Ising model on the hexagonal lattice of chains, with J₁, J₂, J₃, J₅ and J₆′

The infinite hexagonal lattice of chains consists of the integer points (x, y, z), with metric R² = 3x² + 3xy + 3y² + 2z². Each site has a spin σ = ±1, and H = Σ J σᵢσⱼ, counting each pair once, with couplings labelled by symmetry class.

class | R² | example | pairs per site
1 | 2 | (0,0,0) to (0,0,1) | 1
2 | 3 | (0,0,0) to (1,0,0) | 3
3 | 5 | (0,0,0) to (1,0,1) | 6
5 | 9 | (0,0,0) to (1,1,0) | 3
6′ | 11 | (0,0,0) to (1,1,1), Δz = ±1 | 6

Bound the ground-state energy per site, E₀, for (J₁, J₂, J₃, J₅, J₆′) = (−6, 1, −3, 6, 2), (3, 1, 1, 1, −1), (20, 12, 5, −3, −1), (6, 1, −2, 1, 1) and (3, 2, 2, −1, −1).

With spatial averages C = ⟨σᵢσⱼ⟩, the energy per site is E = J₁C₁ + 3J₂C₂ + 6J₃C₃ + 3J₅C₅ + 6J₆′C₆′. An inequality that holds in every state of a small cluster can be averaged over all the cluster's symmetry images. That makes it a linear constraint on these moments in any configuration, periodic or not. Below, a, b, c, … are the values on a cluster's sites, in order, and brackets give the classes of their pairs. Each step adds a constraint that the last optimum violates, and minimizes E again. The steps were picked from a wider search, with the final certificate known.

For (−6, 1, −3, 6, 2), E = −6C₁ + 3C₂ − 18C₃ + 18C₅ + 12C₆′. Term by term, E ≥ −57 at the moments (C₁, C₂, C₃, C₅, C₆′) = (1, −1, 1, −1, −1).
On the triangle a (0,0,0), b (1,1,0), c (1,0,1) [ac, bc in class 3; ab in 5], ⟨(a+b−c)²⟩ = 3 − 4C₃ + 2C₅ ≥ 1, as the sum is odd, so L₁ = 1 − 2C₃ + C₅ ≥ 0. It was −2 at the last optimum; now linear programming gives E ≥ −39 at (1, −1, 0, −1, −1).
On the triangle a (0,1,0), b (1,2,0), c (2,0,1) [ab in 5; ac, bc in 6′], (a+b+c)² ≥ 1 gives L₂ = 1 + C₅ + 2C₆′ ≥ 0. It was −2; now E ≥ −27 at (1, −1, 0, −1, 0).
On (0,0,0), (1,0,0), (0,0,1) [ac in 1; ab in 2; bc in 3], (a+b−c)² ≥ 1 gives L₃ = 1 − C₁ + C₂ − C₃ ≥ 0. It was −1; now E ≥ −24 at (1, 0, 0, −1, 0).
On (0,0,0), (1,1,0), (0,0,1) [ac in 1; ab in 5; bc in 6′], (a+b−c)² ≥ 1 gives L₄ = 1 − C₁ + C₅ − C₆′ ≥ 0. It was −1; now E ≥ −21 at (1, 1/3, 1/3, −1/3, −1/3).
The certificate is E + 21 = (15/2)L₁ + (15/2)L₂ + 3L₃ + 3L₄, in which no term is negative. From above, a search of periodic cells suggests σ = −1 only where y ≡ 0, 1 mod 4 (4-site cell). Per cell 0 of 4, 4 of 12, 8 of 24, 8 of 12 and 16 of 24 pairs are antiparallel, which matches the optimum, so E₀ = −21.
Relative to the ordering energy (a uniformly random configuration’s energy minus this one’s), 21, the gap went 171%, 86%, 29%, 14%, 0, and dropping one constraint reopens it to 71% (L₁), 71% (L₂), 19% (L₃) or 14% (L₄). For general couplings the multipliers are (−3J₂ − 6J₃)/2 on L₁, (J₂ + 2J₃ + 2J₅ + 4J₆′)/2 on L₂, 3J₂ on L₃, J₂ + 2J₃ + 2J₅ − 2J₆′ on L₄ and 2J₆′ − J₁ − 4J₂ − 2J₃ − 2J₅ on (1 − C₁). Varying J₂ alone, the proof holds for 0 ≤ J₂ ≤ 1.

For (3, 1, 1, 1, −1), E = 3C₁ + 3C₂ + 6C₃ + 3C₅ − 6C₆′. With L₁ to L₄, E ≥ −21 at (−1, −1, −1, −1, 1).
On the sites of L₂, (a+b−c)² ≥ 1 gives L₅ = 1 + C₅ − 2C₆′ ≥ 0. It was −2; now E ≥ −15 at (−1, −1, −1, −1, 0).
On (0,0,0), (0,1,0), (1,0,1) [ab in 2; ac, bc in 3], (a+b+c)² ≥ 1 gives L₆ = 1 + C₂ + 2C₃ ≥ 0. It was −2; now E ≥ −9 at (−1, −1, 0, −1, 0).
On the sites of L₃, (a+b+c)² ≥ 1 gives L₇ = 1 + C₁ + C₂ + C₃ ≥ 0. It was −1, but (−1, 1, −1, −1, 0) still reaches −9.
On (0,0,0), (1,0,0), (1,1,1) [ab in 2; bc in 3; ac in 6′], (b+c−a)² ≥ 1 gives L₈ = 1 − C₂ + C₃ − C₆′ ≥ 0. It was −1; now E ≥ −8 at (−2/3, 1/3, −2/3, −1, 0).
On the sites of L₁, (a+b+c)² ≥ 1 gives L₉ = 1 + 2C₃ + C₅ ≥ 0. It was −4/3; now E ≥ −15/2 at (−1/2, 0, −1/2, 0, 1/2).
On a (0,0,0), b (1,0,0), c (0,1,0), d (0,0,1), e (1,0,1) [ad, be in 1; ab, ac, bc, de in 2; ae, bd, cd, ce in 3], ⟨(a+b+c+d+e)²⟩ = 5 + 4C₁ + 8C₂ + 8C₃ ≥ 1, so L₁₀ = 1 + C₁ + 2C₂ + 2C₃ ≥ 0. It was −1/2; now E ≥ −7 at (−1, 1/3, −1/3, −1/3, 1/3).
The certificate is E + 7 = (5/2)L₅ + L₈ + (1/2)L₉ + 2L₁₀ + (1 + C₁). Take σ = −1 only where y + 2z ≡ 0, 1 mod 4 (4-site cell). Per cell 4 of 4, 4 of 12, 16 of 24, 8 of 12 and 8 of 24 pairs are antiparallel, which matches the optimum, so E₀ = −7.
Relative to the ordering energy, 7, the gap went 200%, 114%, 29%, 29%, 14%, 7.1%, 0, and dropping one constraint reopens it to 71% (L₅), 29% (L₈), 7.1% (L₉) or 7.1% (L₁₀). As C₂ = 1/3 + (1/6)L₅ − (1/3)L₈ − (1/6)L₉ + (1/3)L₁₀ − (1/3)(1 + C₁), any configuration within ε of E₀ has 1/3 − (1/3)ε ≤ C₂ ≤ 1/3 + (1/6)ε.

For (20, 12, 5, −3, −1), E = 20C₁ + 36C₂ + 30C₃ − 9C₅ − 6C₆′. With L₁ to L₁₀, E ≥ −41 at (−1, −1, 1, 1, 1).
On (0,0,0), (1,0,0), (0,1,0) [all pairs in class 2], (a+b+c)² ≥ 1 gives L₁₁ = 1 + 3C₂ ≥ 0. It was −2; now E ≥ −37 at (−1, −1/3, 1/3, 1, 1).
On the sites of L₄, (a−b+c)² ≥ 1 gives L₁₂ = 1 + C₁ − C₅ − C₆′ ≥ 0. It was −2; now E ≥ −79/3 at (1/3, −1/3, −1/3, 1, 1/3).
The certificate is E + 79/3 = L₆ + 14L₁₀ + (7/3)L₁₁ + 6L₁₂ + 3(1 − C₅). Take σ = −1 only where 2x − 2y + 3z ≡ 0, 1, 4 mod 6 (6-site cell). Per cell 2 of 6, 12 of 18, 24 of 36, 0 of 18 and 12 of 36 pairs are antiparallel, which matches the optimum, so E₀ = −79/3.
Relative to the ordering energy, 79/3, the gap went 56%, 41%, 0, and dropping one constraint reopens it to 1.7% (L₆), 35% (L₁₀), 10% (L₁₁) or 41% (L₁₂). The simpler choice of σ = −1 only where y + z ≡ 0 mod 2 (2-site cell) has moments (−1, −1/3, 1/3, −1/3, 1/3), so the certificate's nonzero terms are L₆ = 4/3 and 1 − C₅ = 4/3, and it lies 4/3 + 3·(4/3) = 16/3 above the lower bound.

For (6, 1, −2, 1, 1), E = 6C₁ + 3C₂ − 12C₃ + 3C₅ + 6C₆′. With L₁ to L₁₂, E ≥ −22 at (−1, −1/3, 1, 1, −1).
On the sites of L₆, (a+b−c)² ≥ 1 gives L₁₃ = 1 + C₂ − 2C₃ ≥ 0. It was −4/3; now E ≥ −18 at (−1, 1, 1, 1, −1).
On the sites of L₈, (a−b+c)² ≥ 1 gives L₁₄ = 1 − C₂ − C₃ + C₆′ ≥ 0. It was −2; now E ≥ −15 at (−1, 0, 1/2, 0, −1/2).
On the sites of L₄, (a+b+c)² ≥ 1 gives L₁₅ = 1 + C₁ + C₅ + C₆′ ≥ 0. It was −1/2; now E ≥ −14 at (−1, −1/3, 1/3, 1, −1).
The certificate is E + 14 = L₂ + 5L₁₃ + 2L₁₄ + 2L₁₅ + 4(1 + C₁). Take σ = −1 only where 2x − 2y + 3z ≡ 0, 1, 2 mod 6 (6-site cell). Per cell 6 of 6, 12 of 18, 12 of 36, 0 of 18 and 36 of 36 pairs are antiparallel, which matches the optimum, so E₀ = −14.
Relative to the ordering energy, 14, the gap went 57%, 29%, 7.1%, 0, and dropping one constraint reopens it to 29% (L₁₃), 29% (L₁₄) or 7.1% (L₁₅). Dropping just L₂ costs nothing. For general couplings the multipliers are 2J₂ + 2J₃ − 3J₅ + 6J₆′ on L₂, J₂ − 2J₃ on L₁₃, −2J₂ − 2J₃ on L₁₄, 6J₅ − 2J₂ − 2J₃ − 6J₆′ on L₁₅ and J₁ + 2J₂ + 2J₃ − 6J₅ + 6J₆′ on (1 + C₁). Varying J₂ alone, the proof holds for 1/2 ≤ J₂ ≤ 2.

For (3, 2, 2, −1, −1), E = 3C₁ + 6C₂ + 12C₃ − 3C₅ − 6C₆′. With L₁ to L₁₅, E ≥ −12 at (1, −1/3, −1/3, 1, 1).
The certificate is E + 12 = 6L₆ + 3L₁₂ + 3(1 − C₆′). Take σ = −1 only where x − y ≡ 0 mod 3 (3-site cell). Per cell 0 of 3, 6 of 9, 12 of 18, 0 of 9 and 0 of 18 pairs are antiparallel, which matches the optimum, so E₀ = −12.
Relative to the ordering energy, 12, dropping one constraint reopens the gap to 17% (L₆) or 17% (L₁₂). The simpler choice of σ = −1 only where z ≡ 0 mod 2 (2-site cell) has moments (−1, 1, −1, 1, −1), so the certificate's nonzero term is 1 − C₆′ = 2, and it lies 3·2 = 6 above the lower bound.

The searches whose results were kept took 1 s.